Euler–Rayleigh sums for a confined well on the line

(a) A particle on the line is kept in |x| < 1, with ψ = 0 at |x| = 1. It has H = p² − λv, with ħ = 1 and v = x². Enclose the coupling λ₁ above which it has a negative level. Also bound the next such coupling λ₂ with the same symmetry.
(b) As in (a), with v = |x|³.
(c) As in (a), with v = x⁴.

Bounds are rounded outwards (lower ones down, upper ones up). Gaps and percentages come from the rounded numbers as printed.

(a) The lowest state f is even, so work on 0 < x < 1. The wall sets f(1) = 0. The regular solution of −f″ = λvf is Σ(−λ)ᵏfₖ, with f₀ = 1, and each xⁿ in vfₖ puts xⁿ⁺²/((n + 1)(n + 2)) into fₖ₊₁. With cₖ = fₖ(1), Σ(−λ)ᵏcₖ is entire of order ½ and equals Π(1 − λ/λⱼ). Newton's identities give sₖ = Σλⱼ⁻ᵏ, and sₖ^(−1/k) < λ₁ < sₖ₋₁/sₖ.

Order 1:
  f₁ = x⁴/12
  c₁ = 1/12
  s₁ = c₁ = 1/12
so λ₁ ≥ 12.

Order 2:
  f₂ = x⁸/672
  c₂ = 1/672
  s₂ = c₁s₁ − 2c₂ = 1/144 − 1/336 = 1/252
so λ₁ ≥ 15.87 and λ₁ ≤ 21.

Order 3:
  f₃ = x¹²/88704
  c₃ = 1/88704
  s₃ = c₁s₂ − c₂s₁ + 3c₃ = 1/3024 − 1/8064 + 1/29568 = 1/4158
so λ₁ ≥ 16.08 and λ₁ ≤ 16.5.

Order 4:
  f₄ = x¹⁶/21288960
  c₄ = 1/21288960
  s₄ = c₁s₃ − c₂s₂ + c₃s₁ − 4c₄ = 1/49896 − 1/169344 + 1/1064448 − 1/5322240 = 13/873180
so λ₁ ≥ 16.0986 and λ₁ ≤ 16.1539.

Order 5:
  f₅ = x²⁰/8089804800
  c₅ = 1/8089804800
  s₅ = c₁s₄ − c₂s₃ + c₃s₂ − c₄s₁ + 5c₅ = 13/10478160 − 1/2794176 + 1/22353408 − 1/255467520 + 1/1617960960 = 23/24885630
so λ₁ ≥ 16.10067 and λ₁ ≤ 16.1087.

So 16.10067 ≤ λ₁ ≤ 16.10870, a gap of 0.050% of λ₁ itself. Numerically (uncertified) λ₁ ≈ 16.100953. On the same scale the lower bounds 12.00000, 15.87000, 16.08000, 16.09860 and 16.10067 miss it by 25%, 1.4%, 0.13%, 0.015% and 0.0018%, and the upper bounds 21.00000, 16.50000, 16.15390 and 16.10870 by 30%, 2.5%, 0.33% and 0.048%.

Removing the first term from s₂, which works best, gives λ₂ ≥ (1/252 − 1/16.1087²)^(−1/2) ≥ 93.4, against about 105.0 (uncertified).

(b) Order 1:
  f₁ = x⁵/20
  c₁ = 1/20
  s₁ = c₁ = 1/20
so λ₁ ≥ 20.

Order 2:
  f₂ = x¹⁰/1800
  c₂ = 1/1800
  s₂ = c₁s₁ − 2c₂ = 1/400 − 1/900 = 1/720
so λ₁ ≥ 26.83 and λ₁ ≤ 36.

Order 3:
  f₃ = x¹⁵/378000
  c₃ = 1/378000
  s₃ = c₁s₂ − c₂s₁ + 3c₃ = 1/14400 − 1/36000 + 1/126000 = 1/20160
so λ₁ ≥ 27.216 and λ₁ ≤ 28.

Order 4:
  f₄ = x²⁰/143640000
  c₄ = 1/143640000
  s₄ = c₁s₃ − c₂s₂ + c₃s₁ − 4c₄ = 1/403200 − 1/1296000 + 1/7560000 − 1/35910000 = 5/2757888
so λ₁ ≥ 27.2522 and λ₁ ≤ 27.36.

So 27.2522 ≤ λ₁ ≤ 27.3600, a gap of 0.40% of λ₁ itself. Numerically (uncertified) λ₁ ≈ 27.25691. On the same scale the lower bounds 20.0000, 26.8300, 27.2160 and 27.2522 miss it by 27%, 1.6%, 0.15% and 0.017%, and the upper bounds 36.0000, 28.0000 and 27.3600 by 32%, 2.7% and 0.38%.

Removing the first term from s₂, which works best, gives λ₂ ≥ (1/720 − 1/27.36²)^(−1/2) ≥ 137.3, against about 169.2 (uncertified).

(c) Order 1:
  f₁ = x⁶/30
  c₁ = 1/30
  s₁ = c₁ = 1/30
so λ₁ ≥ 30.

Order 2:
  f₂ = x¹²/3960
  c₂ = 1/3960
  s₂ = c₁s₁ − 2c₂ = 1/900 − 1/1980 = 1/1650
so λ₁ ≥ 40.62 and λ₁ ≤ 55.

Order 3:
  f₃ = x¹⁸/1211760
  c₃ = 1/1211760
  s₃ = c₁s₂ − c₂s₁ + 3c₃ = 1/49500 − 1/118800 + 1/403920 = 1/70125
so λ₁ ≥ 41.237 and λ₁ ≤ 42.5.

Order 4:
  f₄ = x²⁴/668891520
  c₄ = 1/668891520
  s₄ = c₁s₃ − c₂s₂ + c₃s₁ − 4c₄ = 1/2103750 − 1/6534000 + 1/36352800 − 1/167222880 = 61/177416250
so λ₁ ≥ 41.2967 and λ₁ ≤ 41.4755.

So 41.2967 ≤ λ₁ ≤ 41.4755, a gap of 0.43% of λ₁ itself. Numerically (uncertified) λ₁ ≈ 41.30481. On the same scale the lower bounds 30.0000, 40.6200, 41.2370 and 41.2967 miss it by 27%, 1.7%, 0.16% and 0.020%, and the upper bounds 55.0000, 42.5000 and 41.4755 by 33%, 2.9% and 0.41%.

Removing the first term from s₂, which works best, gives λ₂ ≥ (1/1650 − 1/41.4755²)^(−1/2) ≥ 201, against about 248.7 (uncertified).